Proving the ground-state spin of a hexagonal bipyramid as a site energy varies

The eight sites have one orbital each, and the 18 bonds are 1–2–…–7, 1–6, 1–7, 1–8, 2–7, 2–8, 3–7, 3–8, 4–7, 4–8, 5–7, 5–8 and 6–8. The Hamiltonian is H = −t Σ hᵢⱼ + Σ εᵢnᵢ + U Σ nᵢ↑nᵢ↓, where hᵢⱼ = Σσ (c†ᵢσ cⱼσ + h.c.) hops along a bond. Here t = −1 and U = 4, so energies are in units of |t|. The site energy εᵢ is −3 on sites 1, 2, 3, 4, 5 and 6, and 0 elsewhere.

Let H(λ) be this Hamiltonian with the energy of sites 7 and 8 raised by λ. E(S) is the finite model's lowest energy with four electrons and total spin S. Which spin is lowest at each point of 0 ≤ λ ≤ 2?

Lower bounds are rounded down (after a tiny safety margin that can shift even round values), intervals where the spin is proved are rounded inwards, and those that contain a crossing outwards. Percentages come from the printed intervals.

Values on a grid prove nothing in between, but each E is a minimum of functions linear in λ, and so is concave. It therefore lies above the chord through any two lower bounds, between their points, and below the straight line ⟨H(λ)⟩ of any one trial state, whose slope is that state's occupation of the shifted sites. The lower bounds below come from verified Cholesky factorizations (the numbers of multiplets are 336 for S = 0 and 378 for S = 1; 0.8 s in all), and the lines from the lowest state at each point, rounded upwards.

λ | E(0) ≥ | line above E(0) | E(1) ≥ | line above E(1) | other spins ≥
0 | −17.0489 | −17.0488 + 0.6884λ | −17.0876 | −17.0875 + 0.4383λ | −17.0001
0.25 | −16.9702 | −17.0277 + 0.2306λ | −16.9805 | −17.0852 + 0.4193λ | −16.8951
0.305 | −16.9577 | −17.0257 + 0.2234λ | −16.9575 | −17.084 + 0.4152λ | −16.8726
0.5 | −16.9165 | −17.0161 + 0.1994λ | −16.8780 | −17.0782 + 0.4008λ | −16.7944
1 | −16.8302 | −16.9785 + 0.1485λ | −16.7993 | −16.823 + 0.0239λ | −16.6056
1.3 | −16.7893 | −16.9513 + 0.1247λ | −16.7927 | −16.8192 + 0.0206λ | −16.5001
2 | −16.7171 | −16.8868 + 0.085λ | −16.7803 | −16.8106 + 0.0152λ | −16.2750

The lines above E(1) from λ = 1.3 and 2 meet at λ ≈ 1.593, at a height of −16.7864. The nearest rival chord, under E(0), is at −16.7591 there and clears both ends too, so S = 1 on that whole interval. Between λ = 1.3 and 1, the chord under E(0) minus the line −16.8192 + 0.0206λ above E(1) goes from 0.00312 to −0.0316, which gives S = 1 from 1.3 down to 1.2731. Between λ = 1 and 1.3, the chord under E(1) minus the line −16.9785 + 0.1485λ above E(0) goes from 0.0307 to −0.00725, which gives S = 0 from 1 up to 1.242. The points were chosen one at a time, each near the middle of a long stretch that was still open. Using every interval's chords and the lines from its two ends, they decide this much:

point added | proved | share of the range left open
0 and 2 | S = 1 on (0, 0.14) and (1.59, 2) | 73%
1 | S = 1 on (0, 0.17) and (1.35, 2); S = 0 on (0.79, 1.23) | 37%
0.5 | S = 1 on (0, 0.22) and (1.35, 2); S = 0 on (0.33, 1.23) | 12%
1.3 | S = 1 on (0, 0.22) and (1.28, 2); S = 0 on (0.33, 1.26) | 6.5%
0.25 | S = 1 on (0, 0.2997) and (1.2731, 2); S = 0 on (0.3083, 1.2658) | 0.80%
0.305 | S = 1 on (0, 0.3032) and (1.2731, 2); S = 0 on (0.3047, 1.2658) | 0.44%

The triplet and the singlet cross somewhere in 0.3032 ≤ λ ≤ 0.3047. At λ = 0.305 their lines' slopes are 0.4152 and 0.2234, so raising λ favours the singlet. The singlet and the triplet cross somewhere in 1.2658 ≤ λ ≤ 1.2731. At λ = 1.3 their lines' slopes are 0.1247 and 0.0206, so raising λ favours the triplet.